Where are the electrons of Bi⁷⁺?

The bismuth ion Bi⁷⁺ has 76 electrons and a fixed nucleus, with H = Σᵢ(−½∇ᵢ² − 83/rᵢ) + W (continuum, nonrelativistic, atomic units), where W sums 1/rᵢⱼ over 2850 pairs. Let n count the electrons within R of the nucleus. Bound ⟨n⟩ in an exact ground state, of energy E, for R = 0.024, 0.084, 0.23, 0.7 and 1.6 bohr.

Bounds are rounded outwards (lower ones down, upper ones up). The gap and percentages come from the printed numbers.

The Hartree–Fock determinant [Xe] 4f¹⁴ 5d⁸ ³F gives E ≤ −20083. So for any number t, a lower bound L on H + tn gives, in the ground state, t⟨n⟩ ≥ L − E ≥ L + 20083. Smearing the 76 electrons to Gaussians of width s lowers their repulsion, and their difference from a screening charge (charges q shaped like exp(−r²/a²)) has a positive Coulomb energy. Dropping that square gives Onsager's inequality W ≥ Σᵢu(rᵢ) − D, with u(r) = maxₛ[Σq erf(r/√(a² + s²))/r − 1/(√(2π)s)] and D = ΣΣqq′/√(π(a² + a′²)). That leaves independent electrons, whose lowest levels we add up. At t = 0, (q, a) = (3.6, 0.025), (14.8, 0.093), (33.3, 0.29), (23.8, 0.76) gives D ≤ 7629.89 (the unrounded sum of self-energies near 207, 940, 1525, 297 and cross terms near 624, 465, 127, 1826, 519, 1099). At a few radii, with one term for each Gaussian and the smeared electron's self-energy last, adding the terms as rounded:

r | best s | u(r) | screened charge 83 − ru
0.01 | 0.013 | 138 + 177 + 129 + 35 − 31 = 448 | 78.5
0.03 | 0.018 | 100 + 171 + 129 + 35 − 22 = 413 | 70.6
0.1 | 0.037 | 35.9 + 124.7 + 123.7 + 35.1 − 10.8 = 308.6 | 52.1
0.3 | 0.088 | 12.0 + 49.3 + 93.1 + 33.4 − 4.5 = 183.3 | 28.0
1 | 0.31 | 3.60 + 14.80 + 33.27 + 21.78 − 1.29 = 72.16 | 10.8
3 | 1.2 | 1.20 + 4.93 + 11.09 + 7.91 − 0.33 = 24.80 | 8.6

Lower bounds on the filled levels of −½∇² − 83/r + u are 1s² −3009.91, 2s² −516.95, 2p⁶ −500.04, 3s² −128.81, 3p⁶ −120.33, 3d¹⁰ −104.06, 4s² −32.84, 4p⁶ −29.01, 4d¹⁰ −21.79, 4f¹⁴ −11.92, 5s² −9.08, 5p⁶ −7.69, 5d⁸ −5.31, so E ≥ −12805.46 − 7629.89 ≥ −20436. That gap, 353 or 1.8% of the upper bound's size, gets divided by t, so t can't be small, while a large t distorts the atom.

The term tn is a barrier of radius R for t > 0, which bounds the count from below, and a well for t < 0, which bounds it from above. The screening is refitted each time. The table has the best t tried from a round series, and, if that gives information, a smaller and a larger one.

R | t | L | count
0.024 | 700 | −19115 | ≥ 1.3
0.024 | 1500 | −17771 | ≥ 1.5
0.024 | 3000 | −15831 | ≥ 1.4
0.024 | −700 | −21900 | ≤ 2.6
0.024 | −1500 | −23783 | ≤ 2.5
0.024 | −3000 | −28197 | ≤ 2.8
0.084 | 150 | −18996 | ≥ 7.2
0.084 | 300 | −17711 | ≥ 7.9
0.084 | 700 | −15276 | ≥ 6.8
0.084 | −150 | −22043 | ≤ 13.1
0.084 | −300 | −23857 | ≤ 12.6
0.084 | −700 | −29832 | ≤ 14.0
0.23 | 50 | −19068 | ≥ 20.3
0.23 | 100 | −17828 | ≥ 22.5
0.23 | 200 | −15985 | ≥ 20.4
0.23 | −50 | −21950 | ≤ 37.4
0.23 | −100 | −23680 | ≤ 36.0
0.23 | −200 | −27763 | ≤ 38.4
0.7 | 20 | −19288 | ≥ 39.7
0.7 | 50 | −17919 | ≥ 43.2
0.7 | 100 | −16357 | ≥ 37.2
0.7 | −30 | −22400 | ≤ 77.3 (no information)
0.7 | −70 | −25308 | ≤ 74.7
0.7 | −150 | −31314 | ≤ 74.9
1.6 | 15 | −19423 | ≥ 44.0
1.6 | 30 | −18559 | ≥ 50.8
1.6 | 70 | −16758 | ≥ 47.5
1.6 | −700 | −73627 | ≤ 76.5 (no information)

For the barrier of height 50 and radius 0.7, (q, a) = (2.3, 0.02), (7.7, 0.062), (20.4, 0.16), (45.1, 0.96) gives D ≤ 5633.91 and, per electron, the lower bounds 1s² −3005.87, 2s² −512.77, 2p⁶ −496.11, 3s² −120.44, 3p⁶ −112.43, 3d¹⁰ −97.29, 4s² −14.98, 4p⁶ −12.52, 5s² −10.52, 4d¹⁰ −9.32, 5p⁶ −8.32, 4f¹⁴ −5.95, 6s² −4.00, 5d⁶ −3.63, so H + tn ≥ −12284.62 − 5633.91 ≥ −17919. Hence ⟨n⟩ ≥ (−17919 + 20083)/50 ≥ 43.2. Keeping the screening of t = 0 would give only 32.1.

For the well of depth 70 and radius 0.7, (q, a) = (1.9, 0.018), (6.2, 0.053), (17, 0.13), (51.1, 0.39) gives D ≤ 8862.99 and, per electron, the lower bounds 1s² −3050.12, 2s² −561.48, 2p⁶ −543.94, 3s² −178.14, 3p⁶ −169.34, 3d¹⁰ −152.31, 4s² −87.83, 4p⁶ −83.86, 4d¹⁰ −76.32, 4f¹⁴ −65.89, 5s² −47.29, 5p⁶ −45.14, 5d⁸ −41.57, so H + tn ≥ −16444.72 − 8862.99 ≥ −25308. Hence ⟨n⟩ ≤ (−25308 + 20083)/(−70) ≤ 74.7. Keeping the screening of t = 0 would give only 75.8.

Taking the best rows, and that the count lies between 0 and 76:

R | subshells with ⟨r⟩ < R | determinant's count | certified count | enclosed charge 83 − ⟨n⟩
0.024 | 1s | 2.0 | 1.5 to 2.5 | 80.5 to 81.5
0.084 | 1s 2s 2p | 10.0 | 7.9 to 12.6 | 70.4 to 75.1
0.23 | 1s 2s 2p 3s 3p 3d | 28.2 | 22.5 to 36.0 | 47.0 to 60.5
0.7 | 1s 2s 2p 3s 3p 3d 4s 4p 4d 4f | 60.1 | 43.2 to 74.7 | 8.3 to 39.8
1.6 | 1s 2s 2p 3s 3p 3d 4s 4p 4d 4f 5s 5p 5d | 74.8 | 50.8 to 76.0 | 7.0 to 32.2

The intervals span 50%, 47%, 48%, 52% and 34% of the determinant's counts. On average at most 25.2 electrons lie beyond 1.6 bohr.